From DQG towards DQG+T1+T2, one inequality at a time: thiazole (C₃H₃NS), (8e, 8o)

The model geometry is planar Cs, with these bond lengths in Å: C1–C2 1.36; C1–N 1.35; C2–S 1.72; C3–S 1.74; C3–N 1.28; C1–H1 1.07; C2–H2 1.07; C3–H3 1.07. Angles: N–C1–C2 115°, S–C2–C1 110°, H1–C1–C2 126°, H2–C2–C1 129°, H3–C3–N 124°. H is the Coulomb Hamiltonian of 8 electrons in the 8 natural orbitals of a ¹A′ CASSCF/cc-pVDZ solution, with 18 inner orbitals (16 a′, 2 a″) kept full. This finite model is defined by its integrals in double precision, and its lower bounds say nothing about the continuum.

Orbitals (Cs labels; main atomic weights):
1 (a′): σ(C3–N); N 2p 47%, C3 2p 30%
2 (a′): σ(C2–S); S 3p 48%, C2 2p 31%
3 (a″): π(C–N); N 2p 43%, C1 2p 31%
4 (a″): π(C1–C2, C3–N); C2 2p 41%, C3 2p 27%, C1 2p 19%
5 (a″): π*(C–C, C–S); C2 2p 37%, C3 2p 25%, C1 2p 20%
6 (a″): π*(C–C, C–N); N 2p 38%, C1 2p 28%, C3 2p 24%
7 (a′): σ*(C2–S); S 3p 32%, C2 2p 27%, C2 2s 13%
8 (a′): σ*(C3–N); C3 2p 23%, N 2p 22%, C3 2s 21%

The determinant Φ with occupations |22220000⟩ lies at −567.3171 hartree. E is H's lowest singlet eigenvalue, in millihartree (mEh) from there, and −E will be called the correlation energy. Starting from the DQG lower bound, how much does each short violated inequality of type T1 or T2 buy?

Energy bounds are rounded outwards (lower ones down, upper ones up). The gaps and percentages that follow come from the printed numbers.

⟨H⟩ is linear in the one- and two-electron density matrices (the moments), so its minimum under conditions that every state obeys is a lower bound, here certified in interval arithmetic. The minimizing moments are called the optimum. With annihilators a, occupations n = a†a and their total N, ⟨B†B⟩ ≥ 0 for any linear combination B of monomials aa (D), a†a† (Q) or a†a (G). For aaa (T1) or a†aa (T2), the three-electron terms cancel in ⟨B†B + BB†⟩ ≥ 0. The moments are spin-invariant, and obey the sum rules ⟨X(N − 8)⟩ = ⟨XS_z⟩ = 0 for X = 1 or a†a.

Full CI (900 ¹A′ functions) gives a state Ψ with the leading weights |22220000⟩ 0.917, |22111100⟩ 0.020, |22202000⟩ 0.019, |22020200⟩ 0.0072, |20220020⟩ 0.0050, |22200200⟩ 0.0036 and occupations 1.982, 1.978, 1.950, 1.919, 0.077, 0.054, 0.023, 0.018. Ψ proves E ≤ −103.171 and is numerically exact, so a lower bound's gap to that is its own slack. DQG gives E ≥ −112.39, a gap of 8.9% of the correlation energy, and DQG+T1+T2 gives E ≥ −103.520 (0.34%, in 4.6 s). Each step below finds a few monomials that expose a violation in the last optimum, imposes the condition on all their combinations (a small block of its matrix), and minimizes again. Progress is given as a share of the way from DQG to DQG+T1+T2. Moments are uncertified, and those of the DQG optimum include the occupations 1.980, 1.974, 1.942, 1.911, 0.088, 0.059, 0.026, 0.019.

Step 1. The optimum violates T1 on orbitals 3 [π(C–N)], 4 [π(C1–C2, C3–N)] and 6 [π*(C–C, C–N)]. Take B₁ = a₆↑a₄↓a₄↑ and B₂ = a₆↑a₃↓a₃↑ (braces are anticommutators).
rounded mean of | Ψ | DQG
{B₁†, B₁} = n₄↑n₄↓n₆↑ + (1−n₄↑)(1−n₄↓)(1−n₆↑) = 1 − n₄↑ − n₄↓ − n₆↑ + n₄↑n₄↓ + n₄↑n₆↑ + n₄↓n₆↑ | 0.0293 | 0.0295
{B₂†, B₂} = n₃↑n₃↓n₆↑ + (1−n₃↑)(1−n₃↓)(1−n₆↑) | 0.0084 | 0.0039
{B₁†, B₂} = [n₆↑ + (1−n₆↑)]a†₄↑a†₄↓a₃↓a₃↑ = a†₄↑a†₄↓a₃↓a₃↑ | 0.0122 | 0.0156
In the last column the cross term's size exceeds the Cauchy–Schwarz limit √(0.0295×0.0039) = 0.0107. For B = B₁ − 2B₂, ⟨B†B + BB†⟩ = 0.0295 + 4×0.0039 − 4×0.0156 = −0.0173, against 0.0141 in Ψ. Then E ≥ −112.30, up by 0.09, and 1.0% of the way.

Step 2. The optimum violates T2 on orbitals 2 [σ(C2–S)], 4 [π(C1–C2, C3–N)] and 6 [π*(C–C, C–N)]. Take B₁ = a†₆↓a₆↑a₄↑ and B₂ = a†₂↓a₄↑a₂↑.
rounded mean of | Ψ | after step 1
{B₁†, B₁} = n₄↑n₆↑(1−n₆↓) + (1−n₄↑)(1−n₆↑)n₆↓ = n₆↓ + n₄↑n₆↑ − n₄↑n₆↓ − n₆↑n₆↓ | 0.0071 | 0.0005
{B₂†, B₂} = n₂↑(1−n₂↓)n₄↑ + (1−n₂↑)n₂↓(1−n₄↑) | 0.0024 | −0.0006
{B₁†, B₂} = −[n₄↑ + (1−n₄↑)]a†₂↓a†₆↑a₆↓a₂↑ = −a†₂↓a†₆↑a₆↓a₂↑ | −0.0001 | −0.0023
The last column's −0.0006 for B₂ is already impossible, and the cross term makes it worse. For B = B₁ + B₂, ⟨B†B + BB†⟩ = 0.0005 − 0.0006 − 2×0.0023 = −0.0047, against 0.0093 in Ψ. Then E ≥ −112.29, up by 0.01, and 1.1% of the way.

Step 3. The optimum violates T2 on orbitals 3 [π(C–N)], 4 [π(C1–C2, C3–N)], 5 [π*(C–C, C–S)] and 6 [π*(C–C, C–N)]. Take B₁ = a†₃↓a₆↑a₄↑ and B₂ = a†₃↓a₅↑a₃↑.
rounded mean of | Ψ | after step 2
{B₁†, B₁} = (1−n₃↓)n₄↑n₆↑ + n₃↓(1−n₄↑)(1−n₆↑) = n₃↓ − n₃↓n₄↑ − n₃↓n₆↑ + n₄↑n₆↑ | 0.0305 | 0.0343
{B₂†, B₂} = n₃↑(1−n₃↓)n₅↑ + (1−n₃↑)n₃↓(1−n₅↑) | 0.0079 | 0.0006
{B₁†, B₂} = [(1−n₃↓) + n₃↓]a†₄↑a†₆↑a₅↑a₃↑ = a†₄↑a†₆↑a₅↑a₃↑ | −0.0115 | −0.0100
In the last column the cross term's size exceeds the Cauchy–Schwarz limit √(0.0343×0.0006) = 0.0045. For B = B₁ + 3B₂, ⟨B†B + BB†⟩ = 0.0343 + 9×0.0006 − 6×0.0100 = −0.0203, against 0.0326 in Ψ. Then E ≥ −112.22, up by 0.07, and 1.9% of the way.

Step 4. The optimum violates T1 on orbitals 3 [π(C–N)], 4 [π(C1–C2, C3–N)] and 6 [π*(C–C, C–N)]. For B = a₆↑a₄↑a₃↑, {B†, B} = n₃↑n₄↑n₆↑ + (1−n₃↑)(1−n₄↑)(1−n₆↑) = 1 − n₃↑ − n₄↑ − n₆↑ + n₃↑n₄↑ + n₃↑n₆↑ + n₄↑n₆↑ has the mean 0.0004 in Ψ, but −0.0013 in that optimum. Then E ≥ −112.19, up by 0.03, and 2.3% of the way.

Step 5. The optimum violates T2 on orbitals 3 [π(C–N)], 4 [π(C1–C2, C3–N)] and 6 [π*(C–C, C–N)]. Take B₁ = a†₃↓a₆↑a₄↑ and B₂ = a†₄↓a₆↑a₃↑.
rounded mean of | Ψ | after step 4
{B₁†, B₁} = (1−n₃↓)n₄↑n₆↑ + n₃↓(1−n₄↑)(1−n₆↑) = n₃↓ − n₃↓n₄↑ − n₃↓n₆↑ + n₄↑n₆↑ | 0.0305 | 0.0344
{B₂†, B₂} = n₃↑(1−n₄↓)n₆↑ + (1−n₃↑)n₄↓(1−n₆↑) | 0.0080 | 0.0040
{B₁†, B₂} = −[n₆↑ + (1−n₆↑)]a†₄↑a†₄↓a₃↓a₃↑ = −a†₄↑a†₄↓a₃↓a₃↑ | −0.0122 | −0.0142
In the last column the cross term's size exceeds the Cauchy–Schwarz limit √(0.0344×0.0040) = 0.0117. For B = B₁ + 2B₂, ⟨B†B + BB†⟩ = 0.0344 + 4×0.0040 − 4×0.0142 = −0.0064, against 0.0137 in Ψ. Then E ≥ −112.14, up by 0.05, and 2.8% of the way.

Step 6. The optimum violates T1 on orbitals 3 [π(C–N)], 4 [π(C1–C2, C3–N)], 5 [π*(C–C, C–S)] and 6 [π*(C–C, C–N)]. Take B₁ = a₅↑a₃↓a₃↑, B₂ = a₅↑a₄↑a₃↓ and B₃ = a₆↑a₄↑a₃↓.
rounded mean of | Ψ | after step 5
{B₁†, B₁} = n₃↑n₃↓n₅↑ + (1−n₃↑)(1−n₃↓)(1−n₅↑) = 1 − n₃↑ − n₃↓ − n₅↑ + n₃↑n₃↓ + n₃↑n₅↑ + n₃↓n₅↑ | 0.0303 | 0.0325
{B₂†, B₂} = n₃↓n₄↑n₅↑ + (1−n₃↓)(1−n₄↑)(1−n₅↑) | 0.0157 | 0.0130
{B₃†, B₃} = n₃↓n₄↑n₆↑ + (1−n₃↓)(1−n₄↑)(1−n₆↑) | 0.0078 | 0.0026
{B₁†, B₂} = −[n₃↓n₅↑ − (1−n₃↓)(1−n₅↑)]a†₃↑a₄↑ = (1 − n₃↓ − n₅↑)a†₃↑a₄↑ | −0.0066 | −0.0047
{B₁†, B₃} = −[n₃↓ + (1−n₃↓)]a†₃↑a†₅↑a₆↑a₄↑ = −a†₃↑a†₅↑a₆↑a₄↑ | 0.0115 | 0.0101
{B₂†, B₃} = [n₃↓n₄↑ − (1−n₃↓)(1−n₄↑)]a†₅↑a₆↑ = −(1 − n₃↓ − n₄↑)a†₅↑a₆↑ | 0.0027 | 0.0041
For B = B₁ + B₂ − 2B₃, the last column gives ⟨B†B + BB†⟩ = 0.0325 + 0.0130 + 4×0.0026 − 2×0.0047 − 4×0.0101 − 4×0.0041 = −0.0103, against 0.0072 in Ψ. Then E ≥ −111.93, up by 0.21, and 5.2% of the way.

Step 7. The optimum violates T2 on orbitals 3 [π(C–N)], 4 [π(C1–C2, C3–N)], 5 [π*(C–C, C–S)] and 6 [π*(C–C, C–N)]. Take B₁ = a†₃↓a₆↑a₄↑, B₂ = a†₃↓a₅↑a₄↑ and B₃ = a†₃↓a₅↑a₃↑.
rounded mean of | Ψ | after step 6
{B₁†, B₁} = (1−n₃↓)n₄↑n₆↑ + n₃↓(1−n₄↑)(1−n₆↑) = n₃↓ − n₃↓n₄↑ − n₃↓n₆↑ + n₄↑n₆↑ | 0.0305 | 0.0334
{B₂†, B₂} = (1−n₃↓)n₄↑n₅↑ + n₃↓(1−n₄↑)(1−n₅↑) | 0.0087 | 0.0057
{B₃†, B₃} = n₃↑(1−n₃↓)n₅↑ + (1−n₃↑)n₃↓(1−n₅↑) | 0.0079 | 0.0034
{B₁†, B₂} = [(1−n₃↓)n₄↑ − n₃↓(1−n₄↑)]a†₆↑a₅↑ = −(n₃↓ − n₄↑)a†₆↑a₅↑ | 0.0029 | −0.0003
{B₁†, B₃} = [(1−n₃↓) + n₃↓]a†₄↑a†₆↑a₅↑a₃↑ = a†₄↑a†₆↑a₅↑a₃↑ | −0.0115 | −0.0106
{B₂†, B₃} = [(1−n₃↓)n₅↑ − n₃↓(1−n₅↑)]a†₄↑a₃↑ = −(n₃↓ − n₅↑)a†₄↑a₃↑ | 0.0034 | 0.0043
For B = B₁ − 2B₂ + 3B₃, the last column gives ⟨B†B + BB†⟩ = 0.0334 + 4×0.0057 + 9×0.0034 + 4×0.0003 − 6×0.0106 − 12×0.0043 = −0.0272, against 0.0150 in Ψ. Then E ≥ −111.82, up by 0.11, and 6.4% of the way.

Step 8. The optimum violates T2 on orbitals 2 [σ(C2–S)], 4 [π(C1–C2, C3–N)] and 7 [σ*(C2–S)]. Take B₁ = a†₄↑a₇↑a₂↑ and B₂ = a†₄↓a₇↓a₂↑.
rounded mean of | Ψ | after step 7
{B₁†, B₁} = n₂↑(1−n₄↑)n₇↑ + (1−n₂↑)n₄↑(1−n₇↑) = n₄↑ − n₂↑n₄↑ + n₂↑n₇↑ − n₄↑n₇↑ | 0.0028 | 0.0017
{B₂†, B₂} = n₂↑(1−n₄↓)n₇↓ + (1−n₂↑)n₄↓(1−n₇↓) | 0.0031 | 0.0010
{B₁†, B₂} = −[n₂↑ + (1−n₂↑)]a†₄↓a†₇↑a₇↓a₄↑ = −a†₄↓a†₇↑a₇↓a₄↑ | −0.0007 | −0.0029
In the last column the cross term's size exceeds the Cauchy–Schwarz limit √(0.0017×0.0010) = 0.0013. For B = B₁ + B₂, ⟨B†B + BB†⟩ = 0.0017 + 0.0010 − 2×0.0029 = −0.0031, against 0.0045 in Ψ. Then E ≥ −111.80, up by 0.02, and 6.7% of the way.

Some later steps, taken in the same way:
step | type | the block's lowest eigenvalue | E ≥ | of the way | gap over −E
10 | T2 | −0.00077 | −111.76 | 7.1% | 8.3%
15 | T2 | −0.00079 | −111.60 | 8.9% | 8.2%
20 | T1 | −0.00069 | −111.53 | 9.7% | 8.1%
30 | T1 | −0.00037 | −111.34 | 12% | 7.9%
40 | T1 | −0.00030 | −111.05 | 15% | 7.6%

At step 10, withdrawing the block of step 1, 2, 3, 4, 5, 6, 7 or 8 would cost under 0.01, under 0.01, under 0.01, under 0.01, 0.03, 0.20, 0.13 or under 0.01 mEh. After step 40, the whole matrices still have an eigenvalue of −0.0054 in T1 and −0.0092 in T2.